Temple and Schur bounds for Fe₃ as a sulfide-bridged triangle

Site 1 is Fe²⁺ (s = 2); sites 2, 3 are Fe³⁺ (s = 5/2). H = Σ J Sᵢ·Sⱼ over 3 bonds (model values, cm⁻¹):
J = 350 on 2–3
J = 200 on 1–3
J = 150 on 1–2
Bound E(S), the lowest energy of total spin S, and find the ground state's spin.

Bounds are rounded outwards (lower ones down, upper ones up), and the terms of Schur's sum are rounded up. Errors and differences come from the printed numbers.

With S(…) summing spins, H is H₀ = 350 S₂·S₃ + 150 S₁·S(2,3) plus V = 50 S₁·S₃. If S(2,3) has spin a, H₀ has Kambe's levels ε = 100 a(a+1) + 75 S(S+1) − 3512.5. Also 50 S₁·S₃ ≥ −50×2×(5/2 + 1) = −350.

By Weyl, a sector's nth level is at least its nth ε − 350; ρ is this bound for n = 2. Its first Kambe state has ⟨H⟩ = η ≥ E, where each bond of V adds J × projection factors × the dot product of the groups it joins. V's squared elements w to other states follow from 6j symbols, and only nonzero ones are listed. Temple gives E ≥ η − Σw/(ρ − η) if η < ρ. The Schur complement gives E ≥ L if L < ρ and Σ w/(ε − 350 − L) ≤ η − L.

S = 1, 3 multiplets: a = 1 at ε = −3162.5, 2 at −2762.5, 3 at −2162.5.
  η = −3162.5 + 50×(1/2)×(−3) = −3237.5, and ρ = −3112.5.
  To a = 2 at −2762.5: w = 50²×24/5 = 12000
  Temple: E ≥ −3237.5 − 12000/125 ≥ −3333.5.
  Schur: L = −3301.2 works, as 12000/188.7 ≤ 63.594 ≤ 63.7.

S = 0, 1 multiplet: a = 2 at ε = −2912.5.
  η = −2912.5 + 50×(1/2)×(−6) = −3062.5, which is E.

S = 2, 5 multiplets: a = 0 at ε = −3062.5, 1 at −2862.5, 2 at −2462.5, 3 at −1862.5, …
  η = −3062.5 + 0 = −3062.5, and ρ = −3212.5.
  To a = 1 at −2862.5: w = 50²×35/2 = 43750
  Temple fails, as η ≥ ρ.
  Schur: L = −3359.8 works, as 43750/147.3 ≤ 297.02 ≤ 297.3.

Diagonalization certifies −3269.54 ≤ E(1) ≤ −3269.53. Errors from that upper end, relative to η − E ≈ −3237.5 + 3269.53 = 32.03, with Schur and Ritz keeping the lowest Kambe states exactly:
  Weyl: ≥ −3512.5 (759%)
  Temple: ≥ −3333.5 (200%)
  1 state: ≥ −3301.2 (98.9%), ≤ −3237.5 (100%)
  2 states: ≥ −3269.66 (0.41%), ≤ −3268.95 (1.8%)
With the true second level, about −2868.34, in place of ρ, Temple's formula would give −3237.5 − 12000/369.16 ≈ −3270.01, an error of 1.5%.

For other spins Weyl gives E(3) ≥ −2762.5 from a = 1, E(4) ≥ −1762.5 from a = 2, E(5) ≥ −412.5 from a = 3, and no less for the rest. That leaves S = 1 and 2 open. With every sector diagonalized, E(1) ≤ −3269.53 and any other spin has E ≥ −3215.55, so 1 is lowest, by at least 53.98 cm⁻¹.